Antiferromagnetic spin-1 bosons on the chain of fused hexagons at filling 1

Each site of the infinite chain of fused hexagons (two legs ABAB…, with rungs between the A sites) holds any number of spin-1 bosons, with Cartesian components a, b, c, total number n and total spin S. An A site (1/2 of all) has 2 leg bonds and 1 rung bond, and a B site has 2 leg bonds.
H = −Σ_leg K_ij − 2 Σ_rung K_ij + Σ u_i, with K_ij = a_i†a_j + b_i†b_j + c_i†c_j + h.c. and u = 3n(n − 1) + 0.3(S² − 2n).
Bound e, the lowest energy per site at mean density ⟨n⟩ = 1.

Bounds and percentage ranges are rounded outwards (lower ends down, upper ends up). Gaps and other percentages come from the printed numbers.

Anderson's bound writes H as a sum of overlapping cluster Hamiltonians h, each at least its lowest level. A chemical potential handles the density: replacing u by v = u − 1.2n shifts e by −1.2. Each h conserves N = Σ n, so small N can be diagonalized (levels at or near the minimum are rounded down, to certified floors). For the tail of large N, h is bounded by a sum of one-site floors, since ±K_ij ≤ n_i + n_j, and S² ≥ 0 gives u ≥ −3.6n + 3n².
A leg bond, from A to B, has h = −K₁₂ + ¼v₁ + ½v₂. For N = 0…3 the lowest levels are 0, −1.461, −2.2018, −1.853. For whole n the floor is 0.75n² − 2.2n ≥ 1.1n − 3.6 on A and 1.5n² − 3.4n ≥ 1.1n − 3 on B, so h ≥ 1.1N − 6.6, which is at least −2.2 from N = 4 on.
A rung bond has h = −2K₁₂ + ½(v₁ + v₂). For N = 0…4 the lowest levels are 0, −2.6, −4.1762, −4.144, −2.925. For whole n the floor is 1.5n² − 4.4n ≥ 3n − 8.8 on each end, so h ≥ 3N − 17.6, which is at least −2.6 from N = 5 on.
So e ≥ 1.2 − 2.2018 + 1/4 × (−4.1762) ≥ −2.046.

Trial states bound e from above. The best Gutzwiller product of one-site states that was found has probabilities P(0), P(1), … ≈ 0.184, 0.569, 0.224, 0.022, 0.001, <0.001, … with a condensate amplitude of 0.96 on A, and 0.217, 0.659, 0.120, 0.004, <0.001, … with a condensate amplitude of 0.81 on B. From its unrounded amplitudes, on-site energy 1.2504 and hopping −2.4688 give e ≤ −1.218. Products of clusters of 2 and 1 sites, holding all the rung bonds, give −1.273. Matrix-product states of bond dimension 2, 4 and 8 give −1.325, −1.369 and −1.382.

In the table, a cluster's bonds first have equal weights within a class, each with its share of its ends. Then each u, n and bond gets its own weight. The chemical potential is optimized for every entry. Sectors up to the listed N (lower for a row's smaller clusters) are certified one by one, on symmetric states, which hold the lowest level by Perron–Frobenius. A star is all the bonds at one site. Gaps from the reweighted bounds to −1.382 are relative to T = 2.51, the size of the hopping energy in the matrix-product state.
clusters | sites | N ≤ | states in the largest sector | e ≥ (equal) | e ≥ (reweighted) | gap | seconds
bonds | 2, 2 | 11 | 4368 | −2.045 | −2.032 | 26% | 0.8
pairs of adjacent bonds of one class + rung bonds | 3, 3, 2 | 8 | 6582 | −1.817 | −1.786 | 16% | 2
stars | 4, 3 | 10 | 181974 | −1.674 | −1.634 | 10% | 65

Once averaged over the lattice's symmetries, a state has the same ⟨n⟩, ⟨u⟩ and ⟨K⟩ throughout each class, and reweighting exploits that. The optimum of the equally weighted stars has these uncertified averages (leaving out a cluster whose bonds' best weights are nearly 0, where any missing share lies):
part | averages | its best share of the class's u or K
α: 1 A site of degree 3 | ⟨n⟩ = 1.11, ⟨u⟩ = 1.60 | 0.87
β: 2 B sites of degree 1 | ⟨n⟩ = 0.88, ⟨u⟩ = 0.49 | 0.99
γ: 1 A site of degree 1 | ⟨n⟩ = 1.12, ⟨u⟩ = 1.47 | 0.13
2 leg bonds α–β | ⟨K⟩ = 1.64 | 0.99
1 rung bond α–γ | ⟨K⟩ = 2.04 | 1.00
After reweighting, ⟨u⟩ = 1.48 on A sites, ⟨u⟩ = 0.57 on B sites, ⟨K⟩ = 1.66 on leg bonds and ⟨K⟩ = 1.99 on rung bonds. Leaving the weights of n, of u or of the bonds unoptimized gives −1.646, −1.667 or −1.653. With all weights free, also making equivalent sites agree on every P(n) up to n = 4 gives −1.633. Thus −1.633 ≤ e ≤ −1.382, and the Gutzwiller bound is too high by 6.5% to 17% of T.

With the hopping scaled by s, using reweighted pairs of adjacent bonds of one class + rung bonds:
s | e ≥ | Gutzwiller e ≤
1/4 | −0.153 | 0.000
1/2 | −0.574 | −0.171
3/4 | −1.144 | −0.637
5/4 | −2.475 | −1.860
3/2 | −3.193 | −2.540
2 | −4.684 | −3.967
As e is concave in s, the true hopping energy at s = 1 is at least (−4.684 + 1.382)/1 = −3.302 and at most (−1.382 + 0.153)/0.75 < −1.638.